An electron around a charged core in a ring: local-energy bounds

In effective atomic units, H = −½∇² − 2/r acts in the 2D continuum region 1 < r < 3, with ψ = 0 on both walls. States go as e^(imφ). Bound E, the second level with m = 0, from both sides. Levels are counted within that sector.

Bounds, including intermediate ones, are rounded outwards (lower ones down, upper ones up). Gaps and shortfalls come from the printed numbers.

Since −2/r ≥ −2, and the second level without it is at least 4.895, E ≥ 2.895. Removing the walls at r = 1 and 3 lowers every level, to the Coulomb level n = 3/2, so E ≥ −2²/(2·1.5²) ≥ −0.8889.

Put r = 1 + 2x and write the radial function as f(x). On 0 < x < 1,
  Hf = [−(1 + 2x)f″ − 2f′ − 16f]/(8 + 16x).
The boundary conditions are f(0) = 0 and f(1) = 0. Any such f with one simple node and a bounded local energy e = Hf/f is the second eigenfunction of H − e, with eigenvalue 0, so E lies between the extremes of e. The node is put at x = 14/29. For e to stay finite, f needs f″(0) = −2f′(0), f″(1) = −(2/3)f′(1) and f″(14/29) = −(58/57)f′(14/29).

The simplest choice is f = 137633552x − 137633552x² − 1142278872x³ + 2482948408x⁴ − 1750447627x⁵ + 409778091x⁶ = x(1 − x)(14 − 29x)(9830968 + 20364148x − 39408470x² + 14130279x³). Then e = (102725086 + 189937329x − 96711142x² − 56521116x³)/(19661936 + 80052168x + 2639652x² − 129373322x³ + 56521116x⁴), which is least near x = 0.49 and greatest at x = 0, so 3.48 ≤ E ≤ 5.23.

Degree 8 allows:
  f = x(1 − x)(14 − 29x)(3136 + 6496x − 6232x² − 12357x³ + 14766x⁴ − 4234x⁵) = 43904x − 43904x² − 275632x³ + 283362x⁴ + 557347x⁵ − 1052567x⁶ + 610276x⁷ − 122786x⁸,
  f′ = 43904 − 87808x − 826896x² + 1133448x³ + 2786735x⁴ − 6315402x⁵ + 4271932x⁶ − 982288x⁷,
  f″ = −87808 − 1653792x + 3400344x² + 11146940x³ − 31577010x⁴ + 25631592x⁵ − 6876016x⁶,
  (8 + 16x)·Hf = 1302560x + 2263496x² − 15804412x³ − 824132x⁴ + 41235680x⁵ − 36089960x⁶ + 5952192x⁷ + 1964576x⁸,
  e = (23260 + 111861x + 13170x² − 205978x³ + 76424x⁴ + 16936x⁵)/(6272 + 25536x + 13520x² − 49642x³ − 19896x⁴ + 50596x⁵ − 16936x⁶).
Expand both polynomials in x^j(1 − x)^(6 − j):
j | numerator | denominator | ratio
0 | 23260 | 6272 | 3.709
1 | 251421 | 63168 | 3.980
2 | 921375 | 235280 | 3.916
3 | 1430512 | 385238 | 3.713
4 | 1005020 | 261738 | 3.840
5 | 303395 | 81270 | 3.733
6 | 35673 | 9450 | 3.775
The denominators are positive, so f has no other zero and e is a weighted mean of the ratios. Rows 0 and 1, rounded outwards, prove 3.708 ≤ E ≤ 3.981. Subdivision sharpens that to 3.708 ≤ E ≤ 3.881, with e least at x = 0.

The next level in the sector is Δ ≈ 6.16 higher. Polynomials that share a numerical solution's node, near x = 0.4849, are fitted to flatten e about its energy. Checked exactly, they give:
degree | lower | upper | gap/Δ | seconds
8 | 3.780 | 3.846 | 0.011 | 0.01
10 | 3.8186 | 3.8201 | 2.4e-4 | 0.02
12 | 3.819355 | 3.819398 | 7.0e-6 | 0.03
14 | 3.8193759 | 3.8193777 | 2.9e-7 | 0.03

At E ≈ 3.819 the eigenfunction's series begins x − x² − 6.43x³ + 8.43x⁴ + 4.53x⁵, and f/43904 begins x − x² − 6.28x³ + 6.45x⁴ + 12.7x⁵. The printed f of degree 8 has ⟨r⟩ ≈ 2.014, against 2.011 for the eigenfunction (both uncertified). Its bounds are 0.028 Δ apart, while its mean energy is only 2.2e-5 Δ below E (from unrounded values). With the node held at 14/29, the fit of degree 14 gives only 3.76 ≤ E ≤ 3.88, a gap of 0.019 Δ. The comparison bounds fall short of the best upper bound by 0.15 Δ (potential's minimum) and 0.76 Δ (free atom).

Local-energy bounds on the lowest level at four values of m:
m | lower | upper
0 | 0.1510 | 0.1511
1 | 0.2957 | 0.2958
2 | 0.7198 | 0.7199
3 | 1.3959 | 1.3960
So E lies above the lowest levels of m = 0, 1, 2 and 3.